Three different atoms in a one-dimensional trap

Atoms A, B and C of masses 1, 1 and 3 move on a continuous line, each in a harmonic trap with ħ = ω = 1. Pairs repel by gδ(x − x′), with g(AB) = 5, g(AC) = 10 and g(BC) = 3. E is the third level of even parity of the internal motion, without the centre of mass's ½.

Bounds are rounded outwards (lower ones down, upper ones up). Gaps come from the printed numbers.

In mass-scaled coordinates this is a plane oscillator, where a pair of reduced mass μ makes a δ line of strength γ = g√μ: 5√(1/2) = 3.5355 for AB, 10√(3/4) = 8.6603 for AC and 3√(3/4) = 2.5981 for BC. Each ordering fills a wedge of angle φ, with cos²φ = (1/2) × (3/4)/1² = 3/8 (52.24°) for BAC, cos²φ = (1/2) × (3/4)/1² = 3/8 (52.24°) for ABC and cos²φ = (3/4) × (3/4)/3² = 1/16 (75.52°) for ACB. Free levels are 1, 3, 3, 3, 5, 5, 5, 5, …, and hard cores on all three pairs give 1 + 180°/52.24° in ABC, so 3 ≤ E ≤ 4.446.

In the free states with (2, 0), (1, 1) and (0, 2) quanta along and across AB, √π V = 3.5355 × [[1, 0, 0], [0, 0, 0], [0, 0, 1/2]] + 8.6603 × [[43/128, 0.0428, 45/128], [0.0428, 45/64, 0.2995], [45/128, 0.2995, 59/128]] + 2.5981 × [[43/128, −0.0428, 45/128], [−0.0428, 45/64, −0.2995], [45/128, −0.2995, 59/128]] ≈ [[7.318, 0.259, 3.958], [0.259, 7.916, 1.816], [3.958, 1.816, 6.957]], with eigenvalues 2.905, 7.610 and 11.676, so first order estimates 3 + 7.610/√π = 7.293, beyond even the hard-core value.

Weinstein weakens each line by letting it act on only n Hermite modes. With G their free resolvent, each negative eigenvalue of 1/γ + G(ε) is a level lifted above ε. Take ε = 3.43 and the mode exp(−x²/2), which leaves 2.93 for the motion across. On one line G = Γ(−1.215)/2Γ(−0.715) = −0.51211. Between lines √π G = Σⱼ C(2j, j) 4⁻ʲ cos²ʲφ/(2j + 1 − ε):
AB and AC: −1/2.43 − (3/16)/0.43 + (27/512)/1.57 + (135/8192)/3.57 + 0.00541/5.57 + …, so the whole series gives G = −0.45590
AB and BC: −1/2.43 − (3/16)/0.43 + (27/512)/1.57 + (135/8192)/3.57 + 0.00541/5.57 + …, so G = −0.45590
AC and BC: −1/2.43 − (1/32)/0.43 + (3/2048)/1.57 + 7.63×10⁻⁵/3.57 + 4.17×10⁻⁶/5.57 + …, so G = −0.27264.
On AB, AC and BC, 1/γ + G = [[0.28284 − 0.51211, −0.45590, −0.45590], [−0.45590, 0.11547 − 0.51211, −0.27264], [−0.45590, −0.27264, 0.38490 − 0.51211]], with eigenvalues −1.06, −0.0032 and 0.305. Of four free levels under 3.43, two can stay, so E ≥ 3.43. At 3.48, [[−0.150, −0.425, −0.425], [−0.425, −0.318, −0.264], [−0.425, −0.264, −0.048]] lifts one of four, too few.

Rayleigh–Ritz with polynomials in each wedge's polar coordinates gives upper bounds. Gaps are relative to the shift from 3, about 1.19.
n | trial functions | lower | upper | gap | time
1 | hard cores | 3.43 | 4.45 | 86% | 0.13 s
2 | 19 | 4.17 | 4.34 | 14% | 0.15 s
4 | 61 | 4.18827 | 4.18841 | 0.012% | 0.16 s
8 | 127 | 4.1883718 | 4.1883763 | 0.00038% | 0.23 s
16 | 271 | 4.18837580 | 4.18837610 | 2.5×10⁻⁵% | 0.43 s
So 4.18837580 ≤ E ≤ 4.18837610. Eight modes give 4.166 without AB (whose trial ⟨V⟩ is 0.022), 3.764 without AC (whose trial ⟨V⟩ is 0.114) and 4.017 without BC (whose trial ⟨V⟩ is 0.107).

The same methods enclose the other low levels of this symmetry.
level | free | bounds (lower at n = 8) | all cores hard
lowest | 1 | [2.99178, 2.99274] | 1 + 180°/75.52° ≈ 3.383 in ACB
second | 3 | [3.75465, 3.75477] | 1 + 180°/52.24° ≈ 4.446 in BAC
fourth | 3 | [4.9034, 4.9071] | 3 + 180°/75.52° ≈ 5.383 in ACB
fifth | 5 | [5.425844, 5.425853] | 1 + 360°/75.52° ≈ 5.767 in ACB
sixth | 5 | [5.68788, 5.68822] | 3 + 180°/52.24° ≈ 6.446 in BAC

Scaling all couplings:
g(AB), g(AC), g(BC) | lower at n = 16 | upper
0.5, 1, 0.3 | 3.3643380 | 3.3643453
2.5, 5, 1.5 | 3.9749297 | 3.9749313
10, 20, 6 | 4.3156162 | 4.3156167
50, 100, 30 | 4.4202279 | 4.4202284